Raising a lower bound with cutting planes, one fixed square at a time: the out-of-plane π and unpaired electrons of the radical cation of nitrous acid with its N–O1–H angle at 140°

HNO₂⁺, the radical cation of nitrous acid (SMILES ON=O, with its heavy atoms numbered from the left), with its N–O1–H angle set to 140°. Bond lengths in Å: O1–N 1.24; N–O3 1.14. We keep 5 electrons in 4 localized ROHF/cc-pVDZ orbitals of the doublet, and freeze the other 18. Filled in the mean field: 1 = π(N–O3), 2 = p(O1). Half filled: 3 = σ*(O1–N–O3). Empty: 4 = π*(N–O3).

Let a_p and b_p remove an up and a down electron from orbital p, and E_pq = a_p†a_q + b_p†b_q. Then H = Σ h_pq E_pq + ½ Σ (pq|rs) (E_pq E_rs − δ_qr E_ps) is defined by these rounded integrals, with h_pq = h_qp and (pq|rs) = (qp|rs) = (rs|pq). Any others are set to zero. That can drop small repulsion integrals. With that and the rounding, this H is only a model of the active space. Energies are in millihartree.
h11 = −2725, h22 = −2638, h33 = −2565, h44 = −2392, h12 = −109, h14 = −92, h24 = −48
(11|11) = 635, (11|22) = 308, (11|33) = 500, (11|44) = 563, (22|22) = 709, (22|33) = 387, (22|44) = 411, (33|33) = 567, (33|44) = 525, (44|44) = 589
(12|12) = 17, (13|13) = 18, (14|14) = 169, (23|23) = 8, (24|24) = 80, (34|34) = 30
(11|12) = −12, (11|14) = −68, (11|24) = 88, (22|12) = 9, (22|14) = 72, (22|24) = −124, (33|12) = 12, (33|14) = 28, (33|24) = 47, (44|12) = 16, (44|14) = 36, (44|24) = 63
(12|14) = 49, (12|24) = 9, (13|23) = 2, (13|34) = 7, (14|24) = −3, (23|34) = 6

E₀ is the lowest energy of this finite-basis H for 5 electrons with total spin 1/2. ⟨H⟩ is linear in the moments γ_pq = ⟨E_pq⟩ and Γ(pq|rs) = ⟨E_pq E_rs⟩ − δ_qr γ_ps, the spin-free one- and two-electron reduced density matrices (RDMs). As H is real, we can take the state to be real, with γ_pq = γ_qp and Γ(pq|rs) = Γ(rs|pq) = Γ(qp|sr). Minimizing ⟨H⟩ over all values of the moments that meet a chosen set of necessary conditions is a semidefinite program, and gives a lower bound (the variational 2-RDM method, or bootstrap).

Our operators are the excitations E_pq, the triplet excitations M_pq = √6 b_p†a_q, the singlet pairs S_pq = b_q a_p + b_p a_q, the triplet pairs T_pq = √6 a_q a_p, the hole pairs S† and T†, and c_p = √2 a_p and c†. The square roots only clear fractions. Averaging a state over all directions of its spin leaves γ and Γ unchanged, so we always do so, for trial states too. Then γ and Γ determine the averages of our operators' products, through ⟨a_p†a_q⟩ = γ_pq/2, ⟨a_p†b_r†b_s a_q⟩ = [2Γ(pq|rs) + Γ(ps|rq)]/6 and ⟨a_p†a_r†a_s a_q⟩ = [Γ(pq|rs) − Γ(ps|rq)]/6, and the same with a and b exchanged.

The N-representability conditions that we impose are:
- Sum rules, two for the number of electrons and one for the total spin: Σ γ_pp = 5, Σ_r Γ(pq|rr) = 4γ_pq and Σ Γ(pq|qp) = −4.
- The square O†O has ⟨O†O⟩ ≥ 0 for every real combination O of the operators in a chosen basis, so that their moment matrix ⟨A†B⟩ is positive semidefinite. It has a block for each type of operator, and the constant 1 counts as type E. Complete blocks give the P (S, T), Q (S†, T†) and G (E, M) conditions.

For a cubic operator O, the three-body terms cancel in the anticommutator {O†, O} = O†O + OO†, which we take as its square. So ⟨{O†, O}⟩ ≥ 0 is one more condition on the same moments (Erdahl). Cubic operators in the basis get blocks of their own, with entries ⟨{A†, B}⟩. The blocks Ec and Ma hold the products E_pq c_r (spin 1/2) and M_pq a_r (spin 3/2), and if complete they give the T2 condition. Sc and Ta hold S_pq c_r (spin 1/2) and T_pq a_r (spin 3/2), and give T1. Not all are independent, as S_pq c_r + S_qr c_p + S_rp c_q = 0.

This H is small enough to diagonalize, so we do that first. To make a trial state, we take the main kets of the exact lowest state, and optimize and round their amplitudes. This trial state, which we don't normalize, gives an upper bound. In its kets, pq creates the singlet pair a_p†b_q† + a_q†b_p†, pp creates a_p†b_p†, and a lone p creates a_p†.
ψ = 500|11 22 3⟩ − 90|22 44 3⟩ − 30|11 44 3⟩ + 22|14 22 3⟩ − 12|12 44 3⟩ + 11|22 34 1⟩ − 4|11 23 4⟩
Its energy is U ≈ −9036.777, and its correlation energy, counted from its first ket, is 36. The orbitals hold 1.93, 1.99, 1.00 and 0.07 electrons, each rounded separately. By the gap we mean U minus the lower bound, and by a gain or loss a rise or fall of the lower bound. We also use E₀ to judge our progress and decide when to stop.

We start with every linear and quadratic operator in the basis. The bound is then −9037.735.

Instead of enlarging the basis, we now add cutting planes: single conditions ⟨{O†, O}⟩ ≥ 0, in which O has up to 6 terms with fixed coefficients. The most violated cut on a few operators is the lowest eigenvector of their moment matrix at the minimizer. We also try 1 − θ times that matrix plus θ times the trial state's, which favours an O that nearly annihilates ψ. The eigenvectors are scaled and rounded to integers.

If the square averages to −v at the minimizer and to s in ψ, then moving the minimizer a fraction v/(v + s) of the way to ψ satisfies the cut. So its gain has the ceiling gap × v/(v + s). At each step we search the cubic operators for small sets that give a violated cut, and shortlist up to ten by cheap estimates that use ψ. We make their cuts for θ = 0, 0.5, 0.8 and 0.95, and discard any that the minimizer satisfies. We try the rest by solving again, and keep the best. Those that we show or work through are picked afterwards: the winner, and a random sample that favours cuts from the same set. Choices are made before rounding, and ties or very near ties are broken arbitrarily. Gains, losses and computed bounds follow from the rounded gaps, so a very small gain or loss shows as zero. Moments, matrix entries, weights and other diagnostics are each rounded from unrounded values, so they can disagree in the last digits, or show as zero when small. Numbers are computed in floating point unless they are called proved. Proved bounds are rounded outwards, and the windows between them come from the printed numbers, as do percentages. By the minimizer we mean the optimal moments, taken near their analytic centre if they aren't unique.

The dual solution is a certificate: it writes ⟨H⟩ as the bound plus nonnegative terms, such as weighted squares. A term's slack is its value in ψ, so the slacks add up to the gap and show where the bound, or ψ, falls short. In a tight certificate, an operator's square can therefore have a large weight only if the operator nearly annihilates ψ. A certificate's split into squares isn't unique, so squares that we quote in different places can come from different splits.

Step 1. The gap is 0.958. We try 13 cuts, and show 5.
Slack in each block or other part of the certificate, leaving out any that rounds to zero: E 0.34, M 0.32, S 0.04, S† 0.05, T† 0.21.
The minimizer has Γ(34|43) = −0.07 (−0.04 in ψ; coefficient 30 in ⟨H⟩, counting every term with this moment). For A = S34c1 and B = S14c3,
⟨{A†, A}⟩ = 4 − 2γ11 − 2γ33 − 2γ44 + Γ(11|33) + Γ(11|44) + 2Γ(33|44) + 2Γ(34|43) = −0.057
⟨{A†, B}⟩ = −2 + γ11 + γ33 + γ44 − Γ(11|44) + Γ(13|31) − Γ(14|41) − Γ(33|44) − Γ(34|43) = 0.047, ⟨{B†, B}⟩ = 4 − 2γ11 − 2γ33 − 2γ44 + Γ(11|33) + 2Γ(11|44) + 2Γ(14|41) + Γ(33|44) = 0.02
In ψ, these entries are 0.0082; −0.004, 0.0165.
θ | O | ⟨{O†, O}⟩ | in ψ | ceiling | gain
0 | 2A − B | −0.40 | 0.065 | 0.82 | 0.357
0.95 | A | −0.057 | 0.0082 | 0.84 | 0.413
0 | 2 E43c4 + E44c3 | −0.25 | 0.006 | 0.94 | 0.481
0.95 | 26 S44c1 + 19 S44c2 + 13 S33c1 + 4 S11c2 + 2 S22c1 | −11 | 0.1 | 0.95 | 0.102
0.95 | S13c4 + S14c3 | −0.057 | 0.0082 | 0.84 | 0.413
We keep the square of 2 E43c4 + E44c3.

Step 2. The gap is 0.477. We try 18 cuts, and show 6.
Slack by part: E 0.014, M 0.225, S 0.037, S† 0.088, T† 0.098, cuts 0.015.
The minimizer has Γ(13|31) = −0.976 (−0.964 in ψ; coefficient 18 in ⟨H⟩). For A = E13c1, B = E11c3 and C = E43c1,
⟨{A†, A}⟩ = 2γ11 − Γ(11|11) + Γ(11|33) + 2Γ(13|31) = 1.920
⟨{A†, B}⟩ = −γ11 − Γ(11|11) = −3.862, ⟨{B†, B}⟩ = 2γ11 + 2Γ(11|11) = 7.723
⟨{A†, C}⟩ = 2γ14 − Γ(11|14) + 2Γ(13|34) = −0.10, ⟨{B†, C}⟩ = −γ14 − Γ(11|14) − Γ(13|34) = −0.04, ⟨{C†, C}⟩ = 2γ44 + Γ(11|33) − Γ(11|44) + 2Γ(34|43) = 1.99
In ψ, these entries are 1.9433; −3.8637, 7.7274; −0.086, −0.053, 1.99.
θ | O | ⟨{O†, O}⟩ | in ψ | ceiling | gain
0 | 12A + 6B + C | −2.5 | 0.94 | 0.35 | 0.112
0.5 | 14A + 7B + C | −3.6 | 1.1 | 0.37 | 0.123
0.95 | 16A + 8B + C | −4.7 | 1.3 | 0.37 | 0.126
0.5 | 10 E31c4 − E31c1 | −1.3 | 1.2 | 0.248 | 0.072
0.8 | 11 E31c4 + 6 E34c1 − E31c1 | −0.29 | 1.1 | 0.100 | 0.014
0.95 | 40 S44c1 + 27 S44c2 + 17 S33c1 + 6 S11c2 + 3 S22c1 | −22 | 0.5 | 0.47 | 0.092
We keep the square of 16 E13c1 + 8 E11c3 + E43c1. To see why E13c1 and E11c3 go together, note that E13c1|11 22 3⟩ = −0.5 E11c3|11 22 3⟩. So this ket of ψ is annihilated by E13c1 + 0.5 E11c3. Its square averages to 0.011 in ψ, against 1.9 for E13c1 alone.

Step 3. The gap is 0.351. We try 20 cuts, and show 7.
Terms with most slack, taking at most one from each block: the square of M24 + 0.93 M14 − 0.31 M21 − 0.22 M44 + … with weight 56 has 0.11; the square of S23† + 0.35 S13† + 0.07 S34† with weight 13 has 0.07; the square of E13c1 + 0.5 E11c3 + 0.06 E43c1 with weight 11 has 0.06.
The minimizer has γ44 = 0.0750 (0.0743 in ψ) and Γ(12|44) = 0.0206 (0.0216 in ψ; coefficient 32 in ⟨H⟩). For A = S44c2, B = S44c1, C = S11c2 and D = S22c1,
⟨{A†, A}⟩ = 8 − 4γ22 − 8γ44 + 4Γ(22|44) + 4Γ(44|44) = 0.2535
⟨{A†, B}⟩ = −4γ12 + 4Γ(12|44) = 0.0411, ⟨{B†, B}⟩ = 8 − 4γ11 − 8γ44 + 4Γ(11|44) + 4Γ(44|44) = 0.0281
⟨{A†, C}⟩ = 4Γ(14|14) = −1.3965, ⟨{B†, C}⟩ = −4Γ(14|24) = −0.182, ⟨{C†, C}⟩ = 8 − 8γ11 − 4γ22 + 4Γ(11|11) + 4Γ(11|22) = 7.694
⟨{A†, D}⟩ = −4Γ(14|24) = −0.182, ⟨{B†, D}⟩ = 4Γ(24|24) = −0.461, ⟨{C†, D}⟩ = 4γ12 − 4Γ(11|12) − 4Γ(12|22) = 0.00, ⟨{D†, D}⟩ = 8 − 4γ11 − 8γ22 + 4Γ(11|22) + 4Γ(22|22) = 7.70
In ψ, these entries are 0.25362; 0.0443, 0.03212; −1.38437, −0.18458, 7.6914; −0.1846, −0.46146, 0.002, 7.702.
θ | O | ⟨{O†, O}⟩ | in ψ | ceiling | gain
0 | 24A + 23B + 5C + 2D | −7.5 | 0.24 | 0.34 | 0.066
0.8 | 25A + 24B + 5C + 2D | −8.2 | 0.15 | 0.34 | 0.066
0.95 | 25A + 23B + 5C + 2D | −7.9 | 0.12 | 0.35 | 0.066
0.8 | 40 E43c4 + 20 E44c3 + 11 E13c1 + 5 E11c3 + E42c3 | −1.7 | 4.4 | 0.098 | 0.013
0.5 | 40 E43c4 + 20 E44c3 + E42c3 | −1.6 | 3.5 | 0.110 | 0.016
0.5 | 40 S44c1 + 2 S22c1 + S11c2 | −4.8 | 1.3 | 0.276 | 0.017
0.5 | 39 S44c2 + 7 S11c2 + S22c1 | −6.3 | 0.10 | 0.35 | 0.026
We keep the square of 25 S44c2 + 23 S44c1 + 5 S11c2 + 2 S22c1. Note that S44c1|11 44 3⟩ = S22c1|11 22 3⟩. These kets have amplitudes −30 and 500 in ψ, so they cancel in S44c1 + 0.06 S22c1. Its square averages to 0.0045 in ψ, against 0.032 for S44c1 alone.

Step 4. The gap is 0.285. We try 17 cuts, and show 5.
The minimizer has Γ(11|44) = 0.0173 (0.0191 in ψ) and γ44 = 0.0751 (0.0743 in ψ). For A = S11c4, B = S22c4 and C = S22c1,
⟨{A†, A}⟩ = 8 − 8γ11 − 4γ44 + 4Γ(11|11) + 4Γ(11|44) = 0.0235
⟨{A†, B}⟩ = 4Γ(12|12) = 0.08274, ⟨{B†, B}⟩ = 8 − 8γ22 − 4γ44 + 4Γ(22|22) + 4Γ(22|44) = 0.262
⟨{A†, C}⟩ = −4Γ(12|42) = −0.02, ⟨{B†, C}⟩ = −4γ14 + 4Γ(14|22) = 0.21, ⟨{C†, C}⟩ = 8 − 4γ11 − 8γ22 + 4Γ(11|22) + 4Γ(22|22) = 7.70
In ψ, these entries are 0.0282; 0.0831, 0.2604; −0.02, 0.21, 7.70.
θ | O | ⟨{O†, O}⟩ | in ψ | ceiling | gain
0 | 40A − 13B | −4.2 | 2.7 | 0.173 | 0.014
0.5 | 22 E13c1 + 11 E11c3 + E13c4 + E14c3 + E43c1 | −2.2 | 1.0 | 0.196 | 0.038
0.5 | 40 E43c4 + 20 E44c3 − E14c3 + E23c4 + E41c3 | −4.5 | 2.8 | 0.176 | 0.036
0.8 | 40 E43c4 + 20 E44c3 + E41c3 | −2.4 | 1.6 | 0.171 | 0.021
0.5 | 17 S44c1 + 10 S33c1 − 2 S44c2 + S22c1 | −1.5 | 0.03 | 0.279 | 0.028
We keep the square of 22 E13c1 + 11 E11c3 + E13c4 + E14c3 + E43c1.

Step 5. The gap is 0.247. We try 15 cuts, and show 7.
Slack by part: E 0.013, M 0.116, S 0.024, S† 0.043, cuts 0.051.
Terms with most slack: the square of M14 + 0.98 M24 − 0.31 M44 − 0.15 M41 + … with weight 59 has 0.08; the square of S23† + 0.31 S13† + 0.06 S34† with weight 10 has 0.042; the square of E43c4 + 0.5 E44c3 with weight 17 has 0.027.
The minimizer has Γ(34|43) = −0.0401 (−0.0386 in ψ; coefficient 30 in ⟨H⟩) and Γ(44|44) = 0.0725 (0.0714 in ψ). For A = E43c4, B = E44c3, C = E23c4 and D = E41c3,
⟨{A†, A}⟩ = 2γ44 + Γ(33|44) + 2Γ(34|43) − Γ(44|44) = 0.07374
⟨{A†, B}⟩ = −γ44 − Γ(44|44) = −0.14747, ⟨{B†, B}⟩ = 2γ44 + 2Γ(44|44) = 0.2949
⟨{A†, C}⟩ = 2γ24 + 2Γ(23|34) − Γ(24|44) = −0.053, ⟨{B†, C}⟩ = −γ24 − Γ(23|34) − Γ(24|44) = 0.025, ⟨{C†, C}⟩ = 2γ22 − Γ(22|44) + 2Γ(23|32) + Γ(33|44) = 1.93
⟨{A†, D}⟩ = Γ(13|34) − Γ(14|44) = −0.062, ⟨{B†, D}⟩ = Γ(14|33) + 2Γ(14|44) = 0.030, ⟨{C†, D}⟩ = −Γ(14|24) = −0.05, ⟨{D†, D}⟩ = 2γ44 + Γ(11|33) + 2Γ(14|41) − Γ(33|44) = 1.99
In ψ, these entries are 0.07447; −0.14578, 0.2916; −0.0152, 0.006, 1.93; −0.052, 0.030, −0.05, 1.99.
θ | O | ⟨{O†, O}⟩ | in ψ | ceiling | gain
0 | 36A + 18B + C + D | −2.5 | 2.3 | 0.129 | 0.028
0.5 | 40A + 20B + C + D | −3.2 | 2.4 | 0.141 | 0.030
0.8 | 40A + 20B + D | −1.8 | 1.6 | 0.131 | 0.018
0.5 | 40 E43c4 + 20 E44c3 − E14c3 + E23c4 + E41c3 | −3.6 | 2.8 | 0.139 | 0.030
0.8 | 20 M43a4 − M13a4 + M41a3 | −0.31 | 0.71 | 0.075 | 0.003
0 | 40 S11c4 − 13 S22c4 | −2.9 | 2.7 | 0.128 | 0.012
0.8 | 35 S44c1 + 21 S33c1 − 5 S44c2 + 2 S22c1 | −6.4 | 0.08 | 0.244 | 0.028
We keep the square of 40 E43c4 + 20 E44c3 + E23c4 + E41c3.

Step 6. The gap is 0.217. We try 20 cuts, and show 6.
The minimizer has Γ(44|44) = 0.0725 (0.0714 in ψ) and Γ(33|44) = 0.0762 (0.0743 in ψ). For A = M43a4, B = M13a4 and C = M41a3,
⟨{A†, A}⟩ = 3γ44 − Γ(33|44) − 2Γ(34|43) − 3Γ(44|44) = 0.00942
⟨{A†, B}⟩ = 3γ14 − Γ(13|34) − 2Γ(14|33) − 3Γ(14|44) = 0.1559, ⟨{B†, B}⟩ = 3γ11 − 2Γ(11|33) − 2Γ(11|44) − Γ(13|31) − Γ(14|41) + Γ(33|44) − Γ(34|43) = 2.98
⟨{A†, C}⟩ = Γ(13|34) − Γ(14|33) + 3Γ(14|44) = −0.156, ⟨{B†, C}⟩ = 3Γ(14|14) = −1.05, ⟨{C†, C}⟩ = 3γ44 + Γ(11|33) − 2Γ(11|44) − Γ(13|31) − Γ(14|41) − 2Γ(33|44) − Γ(34|43) = 2.98
In ψ, these entries are 0.0115; 0.149, 2.98; −0.149, −1.04, 2.98.
θ | O | ⟨{O†, O}⟩ | in ψ | ceiling | gain
0 | 24A − B + C | −1.5 | 0.36 | 0.175 | 0.030
0.5 | 25A − B + C | −1.6 | 0.33 | 0.180 | 0.032
0.95 | 26A − B + C | −1.8 | 0.32 | 0.184 | 0.034
0.5 | 30 E43c3 − 16 E33c4 + 16 E44c4 + 8 E11c4 + E42c2 | −1.8 | 0.54 | 0.167 | 0.016
0.8 | 40 E43c3 − 12 E33c4 + 9 E44c4 + 6 E22c4 + 2 E41c1 | −0.33 | 0.84 | 0.061 | 0.002
0.95 | 33 M41a4 + 5 M42a4 − M33a4 | −1.1 | 1.4 | 0.095 | 0.030
We keep the square of 26 M43a4 − M13a4 + M41a3. Note that M43a4|14 22 3⟩ = −M41a3|11 22 3⟩. These kets have amplitudes 22 and 500 in ψ, so they cancel in M43a4 + 0.044 M41a3. Its square averages to 0.0042 in ψ, against 0.012 for M43a4 alone.

Step 7. The gap is 0.183. We try 18 cuts, and show 8.
Slack by part: E 0.006, M 0.045, S 0.018, S† 0.030, cuts 0.084.
The minimizer has Γ(34|34) = −0.0012 (0.0000 in ψ; coefficient 30 in ⟨H⟩) and γ44 = 0.0752 (0.0743 in ψ). For A = S44c1, B = S33c1, C = S44c2 and D = S22c1,
⟨{A†, A}⟩ = 8 − 4γ11 − 8γ44 + 4Γ(11|44) + 4Γ(44|44) = 0.03216
⟨{A†, B}⟩ = 4Γ(34|34) = −0.0050, ⟨{B†, B}⟩ = 8 − 4γ11 − 8γ33 + 4Γ(11|33) + 4Γ(33|33) = 0.0039
⟨{A†, C}⟩ = −4γ12 + 4Γ(12|44) = 0.0455, ⟨{B†, C}⟩ = 0, ⟨{C†, C}⟩ = 8 − 4γ22 − 8γ44 + 4Γ(22|44) + 4Γ(44|44) = 0.26
⟨{A†, D}⟩ = 4Γ(24|24) = −0.4623, ⟨{B†, D}⟩ = 4Γ(23|23) = 0.0006, ⟨{C†, D}⟩ = −4Γ(14|24) = −0.188, ⟨{D†, D}⟩ = 8 − 4γ11 − 8γ22 + 4Γ(11|22) + 4Γ(22|22) = 7.70
In ψ, these entries are 0.0321174; 0, 0; 0.0443, 0, 0.2536; −0.461457, 0, −0.1846, 7.7021.
θ | O | ⟨{O†, O}⟩ | in ψ | ceiling | gain
0 | 16A + 11B − 2C + D | −1.3 | 0.08 | 0.172 | 0.022
0.5 | 17A + 11B − 2C + D | −1.4 | 0.03 | 0.179 | 0.024
0.8 | 35A + 24B − 5C + 2D | −6.3 | 0.08 | 0.181 | 0.024
0.95 | 36A + 26B − 5C + 2D | −6.9 | 0.07 | 0.181 | 0.023
0.8 | 40 E43c3 − 12 E33c4 + 12 E44c4 + 6 E11c4 + E42c2 | −0.95 | 0.46 | 0.123 | 0.005
0.8 | 32 E23c2 + 16 E22c3 + 5 E13c2 + 5 E23c1 + 4 E21c3 + E43c2 | −1.6 | 1.3 | 0.101 | 0.007
0.5 | 40 M11a3 − 10 M12a3 − 10 M21a3 − M13a4 + M41a3 | −3.2 | 1.1 | 0.136 | 0.009
0 | 40 M11a3 − 21 M43a4 − 11 M12a3 − 11 M21a3 − M42a3 | −3.2 | 2.2 | 0.108 | 0.007
We keep the square of 17 S44c1 + 11 S33c1 − 2 S44c2 + S22c1. Since S44c1 takes an electron from the nearly empty π*(N–O3), and its adjoint puts an electron into the nearly full π(N–O3), both nearly annihilate ψ, and its square averages to only 0.032 there.

Step 8. The gap is 0.159. We try 11 cuts, and show 4.
Terms with most slack: the square of E43c4 + 0.5 E44c3 + … with weight 34 has 0.052; the square of M24 + 0.74 M14 − 0.25 M44 + 0.19 M21 + … with weight 58 has 0.027.
The minimizer has Γ(23|34) = −0.031 (−0.016 in ψ; coefficient 12 in ⟨H⟩) and Γ(44|44) = 0.0726 (0.0714 in ψ). For A = E43c4, B = E44c3, C = E14c3, D = E23c4, F = E42c3 and G = E43c1,
⟨{A†, A}⟩ = 2γ44 + Γ(33|44) + 2Γ(34|43) − Γ(44|44) = 0.074457
⟨{A†, B}⟩ = −γ44 − Γ(44|44) = −0.14758, ⟨{B†, B}⟩ = 2γ44 + 2Γ(44|44) = 0.29516
⟨{A†, C}⟩ = −γ14 − Γ(13|34) − Γ(14|44) = 0.0158, ⟨{B†, C}⟩ = 2γ14 − Γ(14|33) + 2Γ(14|44) = 0.030, ⟨{C†, C}⟩ = 2γ11 − Γ(11|33) + 2Γ(14|41) + Γ(33|44) = 1.996
⟨{A†, D}⟩ = 2γ24 + 2Γ(23|34) − Γ(24|44) = −0.0398, ⟨{B†, D}⟩ = −γ24 − Γ(23|34) − Γ(24|44) = 0.0186, ⟨{C†, D}⟩ = −γ12 − Γ(13|32) − Γ(14|42) = 0.01, ⟨{D†, D}⟩ = 2γ22 − Γ(22|44) + 2Γ(23|32) + Γ(33|44) = 1.935
⟨{A†, F}⟩ = Γ(23|34) − Γ(24|44) = −0.0317, ⟨{B†, F}⟩ = Γ(24|33) + 2Γ(24|44) = 0.013, ⟨{C†, F}⟩ = 2Γ(14|24) = 0.094, ⟨{D†, F}⟩ = −Γ(24|24) = 0.115, ⟨{F†, F}⟩ = 2γ44 + Γ(22|33) + 2Γ(24|42) − Γ(33|44) = 1.93
⟨{A†, G}⟩ = Γ(14|33) − Γ(14|44) = 0.06405, ⟨{B†, G}⟩ = Γ(13|34) − Γ(14|44) = −0.0458, ⟨{C†, G}⟩ = −Γ(14|14) = 0.35, ⟨{D†, G}⟩ = −Γ(14|24) = −0.047, ⟨{F†, G}⟩ = Γ(13|32) − Γ(14|42) = 0.00, ⟨{G†, G}⟩ = 2γ44 + Γ(11|33) − Γ(11|44) + 2Γ(34|43) = 1.99
In ψ, these entries are 0.07447; −0.14578, 0.29156; 0.0223, 0.030, 1.99; −0.0152, 0.006, 0.00, 1.93; −0.0169, 0.011, 0.09, 0.12, 1.93; 0.0635, −0.052, 0.35, −0.05, 0.01, 1.99.
θ | O | ⟨{O†, O}⟩ | in ψ | ceiling | gain
0 | 40A + 20B − C + D + F − G | −0.48 | 3.3 | 0.020 | 0.002
0.5 | 24 E23c2 + 12 E22c3 + 6 E13c2 + 5 E21c3 + 5 E23c1 + E43c2 | −1.9 | 1.4 | 0.092 | 0.011
0 | 40 E43c4 + 20 E44c3 + E23c4 − E43c1 | −0.65 | 2.6 | 0.032 | 0.003
0.5 | 40 M11a3 − 10 M12a3 − 10 M21a3 − M13a4 + M41a3 | −3.6 | 1.1 | 0.122 | 0.010
We keep the square of 24 E23c2 + 12 E22c3 + 6 E13c2 + 5 E21c3 + 5 E23c1 + E43c2. Note that E23c2|11 22 3⟩ = −0.5 E22c3|11 22 3⟩. So this ket of ψ is annihilated by E23c2 + 0.5 E22c3. Its square averages to 0.002 in ψ, against 2.0 for E23c2 alone.

Step 9. The gap is 0.148. We try 7 cuts, and show 4.
The minimizer has Γ(44|44) = 0.0727 (0.0714 in ψ) and Γ(34|43) = −0.0394 (−0.0386 in ψ; coefficient 30 in ⟨H⟩). For A = E43c4, B = E44c3, C = E23c4, D = E43c1 and F = E42c3,
⟨{A†, A}⟩ = 2γ44 + Γ(33|44) + 2Γ(34|43) − Γ(44|44) = 0.074556
⟨{A†, B}⟩ = −γ44 − Γ(44|44) = −0.147756, ⟨{B†, B}⟩ = 2γ44 + 2Γ(44|44) = 0.29551
⟨{A†, C}⟩ = 2γ24 + 2Γ(23|34) − Γ(24|44) = −0.0401, ⟨{B†, C}⟩ = −γ24 − Γ(23|34) − Γ(24|44) = 0.0188, ⟨{C†, C}⟩ = 2γ22 − Γ(22|44) + 2Γ(23|32) + Γ(33|44) = 1.935
⟨{A†, D}⟩ = Γ(14|33) − Γ(14|44) = 0.0643, ⟨{B†, D}⟩ = Γ(13|34) − Γ(14|44) = −0.0458, ⟨{C†, D}⟩ = −Γ(14|24) = −0.048, ⟨{D†, D}⟩ = 2γ44 + Γ(11|33) − Γ(11|44) + 2Γ(34|43) = 1.987
⟨{A†, F}⟩ = Γ(23|34) − Γ(24|44) = −0.03, ⟨{B†, F}⟩ = Γ(24|33) + 2Γ(24|44) = 0.01, ⟨{C†, F}⟩ = −Γ(24|24) = 0.11, ⟨{D†, F}⟩ = Γ(13|32) − Γ(14|42) = 0.00, ⟨{F†, F}⟩ = 2γ44 + Γ(22|33) + 2Γ(24|42) − Γ(33|44) = 1.93
In ψ, these entries are 0.07447; −0.14578, 0.29156; −0.0152, 0.006, 1.93; 0.0635, −0.0520, −0.05, 1.99; −0.02, 0.01, 0.12, 0.01, 1.93.
θ | O | ⟨{O†, O}⟩ | in ψ | ceiling | gain
0 | 40A + 20B + C − D | −0.67 | 2.6 | 0.030 | 0.004
0.5 | 40A + 20B − D | −0.24 | 1.5 | 0.020 | 0.001
0 | 40 E43c4 + 20 E44c3 − E14c3 + E23c4 + E42c3 − E43c1 | −0.52 | 3.3 | 0.020 | 0.003
0.95 | 40 S11c4 − 36 S24c1 − 15 S22c4 − S11c2 + S22c1 | −2.5 | 2.2 | 0.079 | 0.005
We keep the square of 40 S11c4 − 36 S24c1 − 15 S22c4 − S11c2 + S22c1. Since S24c1 takes an electron from the nearly empty π*(N–O3), and its adjoint puts an electron into the nearly full p(O1), both nearly annihilate ψ, and its square averages to only 0.0040 there.

Step 10. The gap is 0.143. We try 8 cuts, and show 5.
The minimizer has Γ(11|44) = 0.0181 (0.0191 in ψ) and γ44 = 0.0750 (0.0743 in ψ). For A = S44c1, B = S11c4, C = S14c2, D = S33c1, F = S22c4 and G = S22c1,
⟨{A†, A}⟩ = 8 − 4γ11 − 8γ44 + 4Γ(11|44) + 4Γ(44|44) = 0.03154
⟨{A†, B}⟩ = 4γ14 − 4Γ(11|14) − 4Γ(14|44) = −0.00112, ⟨{B†, B}⟩ = 8 − 8γ11 − 4γ44 + 4Γ(11|11) + 4Γ(11|44) = 0.0270
⟨{A†, C}⟩ = 2γ24 + 2Γ(12|41) − 2Γ(24|44) = −0.00550, ⟨{B†, C}⟩ = 2γ12 − 2Γ(11|12) + 2Γ(14|42) = −0.00473, ⟨{C†, C}⟩ = 4 − 2γ11 − 2γ22 − 2γ44 + Γ(11|22) + 2Γ(11|44) + 2Γ(14|41) + Γ(22|44) = 0.00969
⟨{A†, D}⟩ = 4Γ(34|34) = −0.00122, ⟨{B†, D}⟩ = −4Γ(13|43) = 0.0002, ⟨{C†, D}⟩ = −2Γ(23|43) = −0.00019, ⟨{D†, D}⟩ = 8 − 4γ11 − 8γ33 + 4Γ(11|33) + 4Γ(33|33) = 0.0032
⟨{A†, F}⟩ = −4Γ(12|42) = −0.01505, ⟨{B†, F}⟩ = 4Γ(12|12) = 0.0824, ⟨{C†, F}⟩ = 2γ12 − 2Γ(12|22) − 2Γ(12|44) − 2Γ(14|42) = −0.0168, ⟨{D†, F}⟩ = 0, ⟨{F†, F}⟩ = 8 − 8γ22 − 4γ44 + 4Γ(22|22) + 4Γ(22|44) = 0.262
⟨{A†, G}⟩ = 4Γ(24|24) = −0.4548, ⟨{B†, G}⟩ = −4Γ(12|42) = −0.0151, ⟨{C†, G}⟩ = 2γ24 − 2Γ(11|24) − 2Γ(12|41) − 2Γ(22|24) = −0.0129, ⟨{D†, G}⟩ = 4Γ(23|23) = 0.000, ⟨{F†, G}⟩ = −4γ14 + 4Γ(14|22) = 0.209, ⟨{G†, G}⟩ = 8 − 4γ11 − 8γ22 + 4Γ(11|22) + 4Γ(22|22) = 7.70
In ψ, these entries are 0.032117; −0.000738, 0.02818; −0.005168, −0.004522, 0.009606; 0, 0, 0, 0; −0.01523, 0.08306, −0.01661, 0, 0.26035; −0.46146, −0.01523, −0.01234, 0, 0.2081, 7.702.
θ | O | ⟨{O†, O}⟩ | in ψ | ceiling | gain
0 | 15A + 11B + 10C + 4D − 3F + G | −0.33 | 0.064 | 0.120 | 0.009
0.5 | 30A + 20C + 17B + 9D − 4F + 2G | −1.2 | 0.13 | 0.129 | 0.009
0.8 | 16A + 11C + 6B + 5D + G − F | −0.29 | 0.022 | 0.133 | 0.007
0.5 | 40 M22a4 − 32 M11a4 − 30 M21a4 + M31a3 | −1.1 | 1.5 | 0.061 | 0.003
0.8 | 31 S44c1 + 21 S14c2 + 14 S11c4 − 3 S22c4 + 2 S22c1 | −0.74 | 0.088 | 0.128 | 0.003
We keep the square of 15 S44c1 + 11 S11c4 + 10 S14c2 + 4 S33c1 − 3 S22c4 + S22c1.

Step 11. The gap is 0.134. We try 6 cuts, and show 4.
Slack by part: E 0.007, M 0.042, S† 0.001, cuts 0.084.
The minimizer has Γ(44|44) = 0.0725 (0.0714 in ψ) and Γ(34|43) = −0.0392 (−0.0386 in ψ; coefficient 30 in ⟨H⟩). For A = E43c4, B = E44c3, C = E24c3 and D = E43c1,
⟨{A†, A}⟩ = 2γ44 + Γ(33|44) + 2Γ(34|43) − Γ(44|44) = 0.074634
⟨{A†, B}⟩ = −γ44 − Γ(44|44) = −0.14753, ⟨{B†, B}⟩ = 2γ44 + 2Γ(44|44) = 0.29506
⟨{A†, C}⟩ = −γ24 − Γ(23|34) − Γ(24|44) = 0.0215, ⟨{B†, C}⟩ = 2γ24 − Γ(24|33) + 2Γ(24|44) = 0.0118, ⟨{C†, C}⟩ = 2γ22 − Γ(22|33) + 2Γ(24|42) + Γ(33|44) = 1.93
⟨{A†, D}⟩ = Γ(14|33) − Γ(14|44) = 0.0641, ⟨{B†, D}⟩ = Γ(13|34) − Γ(14|44) = −0.0454, ⟨{C†, D}⟩ = −Γ(14|24) = −0.047, ⟨{D†, D}⟩ = 2γ44 + Γ(11|33) − Γ(11|44) + 2Γ(34|43) = 1.99
In ψ, these entries are 0.07447; −0.14578, 0.2916; 0.0060, 0.011, 1.93; 0.0635, −0.052, −0.05, 1.99.
θ | O | ⟨{O†, O}⟩ | in ψ | ceiling | gain
0 | 40A + 20B − C − D | −0.29 | 2.4 | 0.014 | 0.000
0 | 40 E43c4 + 20 E44c3 − E14c3 − E24c3 + E42c3 − E43c1 | −0.051 | 3.4 | 0.002 | 0.000
0 | 40 E43c4 + 20 E44c3 − E24c3 + E42c3 − E43c1 | −0.11 | 3.9 | 0.004 | 0.000
0 | 39 S44c2 + 15 S33c2 + 7 S11c2 + S22c1 | −1.2 | 0.10 | 0.124 | 0.001
We keep the square of 39 S44c2 + 15 S33c2 + 7 S11c2 + S22c1. Note that S44c2|22 44 3⟩ = S11c2|11 22 3⟩. These kets have amplitudes −90 and 500 in ψ, so they cancel in S44c2 + 0.18 S11c2. Its square averages to 0.0044 in ψ, against 0.25 for S44c2 alone.

Steps 12 to 14, showing only what we keep:
step | gap | θ | O | ⟨{O†, O}⟩ | in ψ | ceiling | gain
12 | 0.133 | 0 | 40 S11c4 − 36 S24c1 − 15 S22c4 + 9 S33c4 + 4 S44c2 + S22c1 | −1.0 | 1.3 | 0.058 | 0.003
13 | 0.130 | 0 | 40 E13c1 + 20 E11c3 − 2 E13c2 + 2 E13c4 + 2 E43c1 + E14c3 | −0.34 | 3.1 | 0.013 | 0.002
14 | 0.128 | 0 | 40 M22a4 − 36 M11a4 − 31 M21a4 + M31a3 − M32a3 | −1.7 | 3.0 | 0.046 | 0.001

With 14 cuts, the bound is −9036.904 and the gap is 0.127. We stop here, because our limited search finds no candidate that gains much, though a wider one might. These are the cuts' weights in the final certificate, and what each is now worth:
step | gain when added | weight now | loss if removed now
1 | 0.481 | 0 | 0.000
2 | 0.126 | 0 | 0.000
3 | 0.066 | 0.021 | 0.061
4 | 0.038 | 0 | 0.000
5 | 0.030 | 0.017 | 0.032
6 | 0.034 | 0.018 | 0.017
7 | 0.024 | 0 | 0.000
8 | 0.011 | 0.0062 | 0.013
9 | 0.005 | 0 | 0.000
10 | 0.009 | 0.024 | 0.004
11 | 0.001 | 0.0034 | 0.002
12 | 0.003 | 0.0039 | 0.003
13 | 0.002 | 0.006 | 0.000
14 | 0.001 | 0.0019 | 0.001
Putting the cuts' terms into the basis instead (34 more operators), so that the solver can choose the coefficients, leaves a gap of 0.050.

For comparison, we can always take the most violated cut that we find, with θ = 0. To offset the factors √6, we divide the violations in blocks Ma and Ta by 1.5 before comparing them. That gives these cuts and gaps: 2 S34c1 − S14c3 → 0.601; 12 E34c1 − 9 E31c4 + E32c1 − E34c4 → 0.464; 2 E43c4 + E44c3 → 0.407; 18 E13c1 + 9 E11c3 + E13c4 + E14c3 + E43c1 → 0.330; 15 S44c2 + 12 S44c1 + 3 S11c2 + S22c1 → 0.253; 16 S44c1 + 9 S33c1 − 2 S44c2 + S22c1 → 0.225; 40 S11c4 − 13 S22c4 → 0.215; 18 E23c2 + 9 E22c3 + 6 E13c2 + 5 E23c1 + 4 E21c3 + E43c2 → 0.206; 40 S11c4 + 28 S14c2 − 26 S24c1 − 13 S22c4 − S11c2 + S22c1 → 0.202; 40 M43a4 − 2 M13a4 + 2 M41a3 − M23a4 + M42a3 → 0.200. After as many cuts, the search above had 0.134.

Completing every cubic block would leave a gap of 0.016.

The sum-of-squares certificate for the conditions that we chose, rounded to rational numbers and verified in exact arithmetic, proves E₀ ≥ −9036.904.

With the trial state, we have proved −9036.904 ≤ E₀ ≤ −9036.777, a window of 0.127, or 0.35% of ψ's correlation energy. Our earlier diagonalization gave E₀ ≈ −9036.786, so the lower bound is off by 0.118 and the upper by 0.009.